Free energy of the spin-½ XYZ model on the checkerboard lattice with two types of bond at T = 12

The infinite checkerboard lattice has sites A and B in each cell (x,y). With a bare letter meaning cell 0, the bonds of type 1 are the translates of A–B, A–B(1,0), A–B(0,−1) and A–B(1,−1); those of type 2 are the translates of A–A(1,0) and B–B(0,1). Each site has Pauli matrices X, Y, Z, and H is the sum of −XᵢXⱼ + 2 YᵢYⱼ − 3 ZᵢZⱼ over bonds of type 1 and (1/2) XᵢXⱼ − YᵢYⱼ + (3/2) ZᵢZⱼ over bonds of type 2. Bound f = −T ln tr e^(−H/T) per site.

Bounds are rounded outwards (lower ones down, upper ones up). Gaps and their scale Δ come from the printed numbers, and Δ is rounded up.

Cover the lattice with copies of a tile of N sites. The product of their Gibbs states gives Nf ≤ −T ln tr e^(−H_tile/T) + ⟨cut bonds⟩ (Gibbs–Bogoliubov). For a lower bound, put bonds related by H's symmetries in one class, and divide each coupling in the tile by the share of its class that the tiles keep. H is then the mean of that tiling's symmetric images, and as f is concave in H, Nf is at least the scaled tile's free energy.

The tile 1 = A, 2 = B has these levels.
even number of ↓: on ↑↑, ↓↓, [−3, −3; −3, −3] gives −6, 0
odd number of ↓: on ↑↓, ↓↑, [3, 1; 1, 3] gives 2, 4
The trace is e^(1/2) + 1 + e^(−1/6) + e^(−1/3) ≈ 4.21173, and the cut bonds average zero, so f ≤ −8.6272. It lacks a class of bond, and so gives no lower bound.

The tile 1 = B(0,−1), 2 = A(−1,0), 3 = A, 4 = B, repeated by (2,0) and (1,1), has these levels.
even number of ↓: the characteristic polynomial has the factor E³ − 2E² − 248E + 576, and the levels are −15.889, −9, −3 (×2), −2, 2.330, 15, 15.560
odd number of ↓: −10, −3, −1 (×2), 2 (×2), 5, 6
With them unrounded, the trace is e^(1.32) + e^(5/6) + e^(3/4) + 3e^(1/4) + e^(1/6) + … ≈ 19.726, so f ≤ −8.9458. Scaling 1–2, 1–3, 2–3, 1–4, 2–4, 3–4 by 2 makes the trace e^(2.65) + e^(5/3) + e^(3/2) + 3e^(1/2) + e^(1/3) + … ≈ 35.68, so f ≥ −10.7238.

These are the bounds from the tiles found to keep the most squared coupling, with times that leave out that search.
N | bonds kept | f ≥ | f ≤ | time
2 | 1 of 6 | – | −8.6272 | <0.01 s
4 | 6 of 12 | −10.7238 | −8.9458 | 0.01 s
6 | 9 of 18 | −10.5224 | −9.0423 | 0.02 s
8 | 14 of 24 | −10.2858 | −9.0944 | 0.06 s
10 | 18 of 30 | −10.2251 | −9.1264 | 0.7 s

Now order the sites by y, then x, then letter. Give each a shield, a few earlier sites, and let h be its bonds to earlier sites. By strong subadditivity, f is at least the mean over sites of ⟨h⟩ − T[S(site and shield) − S(shield)]. Each term alone is at least −T ln λmax(R), where R is e^(−h/T) traced over the site.
A has the earlier neighbours A(−1,0), B(1,−1), B(0,−1), and R has eigenvalues 2.024 (×2), 2.170 (×2), 2.242 (×2), 2.526 (×2). Its shield then grows by B(2,−1), B(−1,0).
B has the earlier neighbours A, A(−1,0), B(0,−1), and R has eigenvalues 2.024 (×2), 2.170 (×2), 2.242 (×2), 2.526 (×2). Its shield then grows by B(−1,0), B(−2,0).
So −6 ln(2.526 × 2.526) gives f ≥ −11.12. The Markov entropy decomposition instead minimizes that mean over density matrices that agree wherever their images under H's symmetries overlap, with shields grown to k sites. Its gap to the best tiling's f ≤ −9.1264 is given relative to Δ = 1.27, the most that the best lower bound lets f lie below −T ln 2.
k | unknown averages | f ≥ | gap/Δ | time
3 | 42 | −9.7528 | 49% | 0.1 s
4 | 198 | −9.5996 | 37% | 0.5 s
5 | 858 | −9.5838 | 36% | 5 s

These are some uncertified averages in the density matrices that attain those bounds, with a dash where none of them holds the sites.
average | k = 3 | k = 4 | k = 5
⟨XX⟩ on A, B | 0.111 | 0.108 | 0.108
⟨YY⟩ on A, B | −0.249 | −0.220 | −0.211
⟨ZZ⟩ on A, B | 0.240 | 0.215 | 0.213
⟨XX⟩ on A, A(1,0) | −0.012 | −0.009 | −0.013
⟨YY⟩ on A, A(1,0) | 0.170 | 0.156 | 0.138
⟨ZZ⟩ on A, A(1,0) | 0.022 | −0.002 | −0.007
⟨ZZ⟩ on A, B(2,−1) | 0.142 | 0.009 | 0.006
⟨ZZ⟩ on A(−1,0), B(2,−1) | – | 0.001 | 0.026
⟨ZZ⟩ on B(1,−1), B(0,−1) | 0.512 | 0.101 | 0.081

With translations as the only lattice symmetry, k = 4 gives −9.6108. For comparison, the high-temperature series −T ln 2 − (63/4)T⁻¹ + (35/4)T⁻² + (1025/32)T⁻³ is no bound. It is set beside the bounds on f here.
T | k = 4 ≥ | tiles ≤ | series
48 | −33.597 | −33.478 | −33.595
24 | −17.283 | −17.047 | −17.274
12 | −9.600 | −9.126 | −9.551
6 | −6.683 | −5.679 | −6.393
3 | −6.306 | −4.573 | −5.171